Zero-point energy of HMgBr with the exact kinetic energy

In HMgBr, let ρ₁ and ρ₂ be the vectors from the central Mg to H and Br, in units of 1.681 and 2.348 Å, and θ the angle between them. Put uᵢ = 1/|ρᵢ|, zᵢ = 1 − uᵢ and d = cos θ + 1. With the commonest isotopes and the centre of mass removed, in cm⁻¹,

H = −5.919∇₁² − 0.03875∇₂² − (0.4987∇₁ + 0.3571∇₂)² + V₁ + V₂ + (5.919u₁² + 0.03875u₂²)(1140d + 1340d²) + W,
V₁ = 114000z₁² + 10000z₁³ + 10000z₁⁶,
V₂ = 222000z₂² − 330000z₂³ + 20000000z₂⁶,
W = 8300z₁z₂.

The potential was fitted to B3LYP/def2-TZVPP gradients near equilibrium, except for the sixth powers, which were added to keep each Vᵢ above most of its quadratic term. The rounded numbers define H. Bound the lowest of its levels E₀ ≤ E₁ ≤ … with zero angular momentum. All claims are about this model, not about experiment.

Bounds, including any figure marked "at least", are rounded outwards (lower ones down, upper ones up), and the coefficients of inequalities in the safe direction. Gaps and percentages come from the printed bounds.

Three steps lead to a solvable operator below H. The term with the sum of gradients is the central Mg atom's kinetic energy, which is nonnegative and is dropped. By Sturm's theorem V₁ ≥ 109000z₁² and V₂ ≥ 182000z₂². And completing squares, 8300z₁z₂ ≥ −1040z₁² − 16600z₂².

At zero angular momentum ψ depends only on the lengths ρᵢ and on c = cos θ, and on ρ₁ρ₂ψ each −∇ᵢ² acts as −∂²/∂ρᵢ² + uᵢ²L², with L² = −∂_c(1 − c²)∂_c. What is left therefore separates, since both bonds see the same angular operator L² + 1140d + 1340d². Its lowest levels λ are at least 48.35 and 149.15, as found in Legendre polynomials with the potential among high degrees replaced by its minimum.

Each bond is then a Kratzer problem k(−∂²/∂ρ² + λu²) + Dz², with levels D(1 − g/n²) for g = D/k and n = v + ½ + √(g + λ + ¼), v = 0, 1, …. For Mg–H, k = 5.919 and D = 109000 − 1040 = 107960, so g ≈ 18239.6 and the lowest has n − √g ≈ 0.679808 and an energy of at least 1078.7. For Mg–Br, k = 0.03875 and D = 182000 − 16600 = 165400, so g ≈ 4268390 and the lowest has n − √g ≈ 0.511762 and an energy of at least 81.91. Adding the two bonds' energies at the same λ, for quanta (v₁, v₂, angular), gives E₀ ≥ 1160.61 from (0, 0, 0), E₁ ≥ 1320.49 from (0, 1, 0), E₂ ≥ 1480.13 from (0, 2, 0) and E₃ ≥ 1639.55 from (0, 3, 0) (300 ms).

That bound on E₀ is 166 under the best upper bound below, or 12% of E₀. In the best trial state below (uncertified), the central atom's kinetic energy accounts for 103 of it, the lowered stretching curves for 36 and the cross terms for 10; the other 17 is gained by relaxing the state.

Temple's inequality needs a bound on E₁ above E₀ ≈ 1326.1, and 1320.49 is below it. Call the separable operator H₀. The levels of H₀ + t(H − H₀) rise with t, so a lower bound at one t holds at all larger t, and for H. If at some t a level's Ritz value is under the known bound on the next, Lehmann's method bounds that level and all lower ones from below. Starting from the separable state (0, 2, 0), with 520 functions (25 s):

t | known | Ritz value of the level beneath, at this t | new bounds
0.34 | E₂ ≥ 1480.13 | 1467.2 | E₁ ≥ 1467.1

Now take ρ₁^136.3 exp(−136ρ₁) ρ₂^1156.1 exp(−1155ρ₂) (1 − cos θ)^46 times a polynomial in ρ₁, ρ₂ and cos θ. All integrals are rational multiples of its norm (3.3 s). The Ritz energy ε is an upper bound, and with E₁ ≥ 1467.1 and the variance σ², Temple's lower bound is ε − σ²/(1467.1 − ε), provided that the denominator is positive.

degree | functions | ε | σ² | Temple's bound | gap/E₀
0 | 1 | 1330 | 6495 | 1282 | 3.6%
2 | 10 | 1326.18 | 137.5 | 1325.20 | 0.074%
4 | 35 | 1326.112 | 3.441 | 1326.086 | 0.0020%
6 | 84 | 1326.11025 | 0.03514 | 1326.10999 | 2.0×10⁻⁵%
8 | 165 | 1326.11024 | 0.0002715 | 1326.11023 | 7.5×10⁻⁷%

So 1326.11023 ≤ E₀ ≤ 1326.11024 for HMgBr. The harmonic frequencies of this H are 1676.65, 378.22, 301.46 and 301.46, and half their sum, 1328.895, is too high by at least 2.7. The best state has ⟨z₁⟩ = 0.00935, ⟨z₂⟩ = 0.00168 and ⟨d⟩ = 0.021, uncertified.

Gaps and ratios use the printed bounds unless stated. Intermediate decimals and uncertified values are each rounded from full precision, but the half sum and the gain from relaxing use the printed ones. The final lower bound is the row of degree 8.